Two strictly correlated electrons in a nanocrystal of 10 cubes

In continuous space, the density ρ is constant on unit cubes, listed with their lowest corners: A (1,0,0) 0.2, B (0,0,1) 0.1, C (1,0,1) 0.2, D (0,1,1) 0.35, E (1,1,1) 0.1, F (2,1,1) 0.2, G (0,2,1) 0.25, H (1,2,1) 0.35, J (1,0,2) 0.15, K (1,1,2) 0.1. Pairs at distance d repel with w = 1/√(d² + 1). V is the least mean repulsion of any plan, a joint distribution of the 2 positions with density ρ.

Bounds on V are rounded outwards (lower ones down, upper ones up), and the constant κ is rounded up. Gaps come from the printed numbers.

With ∫rρ = (2.5, 2.95, 3.05) and ∫r²ρ = 15.10, the mean d² of a pair is at most about 2(15.10 − 24.26/2) = 5.94, which would need a fixed centre of mass. As w is falling and convex in d², V ≥ 0.379.

A plan on cell centres becomes a continuous one, with the same distances, when all particles slide together across their cells. This one gives V ≤ 0.453:
probability | cells | d² | repulsion, rounded
0.1 | AH | 5 | 0.408
0.1 | AK | 5 | 0.408
0.1 | BH | 5 | 0.408
0.2 | CG | 5 | 0.408
0.05 | DE | 1 | 0.707
0.2 | DF | 4 | 0.447
0.05 | DH | 2 | 0.577
0.05 | DJ | 3 | 0.500
0.05 | EG | 2 | 0.577
0.1 | HJ | 5 | 0.408

For a lower bound, take any plan and round each coordinate up or down at random, independently and without bias, to a mesh of spacing h. That adds a variance of h²/6 on average, so if w″ ≤ κ the repulsion rises by at most κh²/6 for each pair and axis, or κh²/2 in all. Here w″ peaks at d² = 1.5, and κ = 0.203 suffices. Whatever the plan, each cell's weight goes equally to its corners, giving node occupations m. So for any potential u on the nodes, the rounded plan costs at least the mesh bound, Σmu + min(repulsion − Σu), minimized over all their configurations. For h = 1, with an optimal u rounded:
y = 0, z = 0, x = 1, 2: m = 0.025, 0.025; u = 0.017, 0
y = 1, z = 0, x = 1, 2: m = 0.025, 0.025; u = 0.076, 0.062
y = 0, z = 1, x = 0, 1, 2: m = 0.0125, 0.0625, 0.05; u = 0.03, 0.092, 0.062
y = 1, z = 1, x = 0, 1, 2, 3: m = 0.05625, 0.11875, 0.0875, 0.025; u = 0.092, 0.199, 0.151, 0.062
y = 2, z = 1, x = 0, 1, 2, 3: m = 0.075, 0.13125, 0.08125, 0.025; u = 0.081, 0.168, 0.138, 0.031
y = 3, z = 1, x = 0, 1, 2: m = 0.03125, 0.075, 0.04375; u = 0.019, 0.062, 0.031
y = 0, z = 2, x = 0, 1, 2: m = 0.0125, 0.05625, 0.04375; u = 0.045, 0.107, 0.076
y = 1, z = 2, x = 0, 1, 2, 3: m = 0.05625, 0.125, 0.09375, 0.025; u = 0.107, 0.213, 0.164, 0.075
y = 2, z = 2, x = 0, 1, 2, 3: m = 0.075, 0.14375, 0.09375, 0.025; u = 0.094, 0.183, 0.153, 0.046
y = 3, z = 2, x = 0, 1, 2: m = 0.03125, 0.075, 0.04375; u = 0.032, 0.076, 0.046
y = 0, z = 3, x = 1, 2: m = 0.01875, 0.01875; u = 0.032, 0.015
y = 1, z = 3, x = 1, 2: m = 0.03125, 0.03125; u = 0.107, 0.076
y = 2, z = 3, x = 1, 2: m = 0.0125, 0.0125; u = 0.076, 0.046
Rounded down, Σmu is 0.2288 and the minimum is 0.1325, with particles at (2, 1, 0) and (1, 1, 3).

Finer meshes, with upper bounds from sliding plans across cells of side h (the best of which stands for V in gap/V), give
h | nodes | mesh bound | κh²/2, rounded up | V ≥ | V ≤ | gap/V | time
1 | 38 | 0.361 | 0.102 | 0.259 | 0.453 | 48% | 0.01 s
1/2 | 171 | 0.389 | 0.026 | 0.363 | 0.411 | 12% | 0.05 s
1/3 | 460 | 0.3946 | 0.0113 | 0.3833 | 0.4048 | 5.3% | 0.2 s
1/4 | 965 | 0.3969 | 0.0064 | 0.3905 | 0.4025 | 3.0% | 1 s

Averages over the finest plan (uncertified):
one electron in | its partner's position | distance
A, around (1.5, 0.5, 0.5) | (1.1, 2.0, 2.0) | 2.3
B, around (0.5, 0.5, 1.5) | (1.7, 2.4, 1.5) | 2.3
C, around (1.5, 0.5, 1.5) | (0.8, 2.6, 1.5) | 2.4
D, around (0.5, 1.5, 1.5) | (2.2, 1.5, 1.6) | 2.2
E, around (1.5, 1.5, 1.5) | (0.7, 1.5, 1.5) | 2.1
F, around (2.5, 1.5, 1.5) | (0.4, 1.5, 1.5) | 2.3
G, around (0.5, 2.5, 1.5) | (1.7, 0.7, 1.5) | 2.3
H, around (1.5, 2.5, 1.5) | (1.0, 0.5, 1.6) | 2.3
J, around (1.5, 0.5, 2.5) | (1.0, 2.2, 1.2) | 2.3
K, around (1.5, 1.5, 2.5) | (1.0, 1.3, 0.7) | 2.2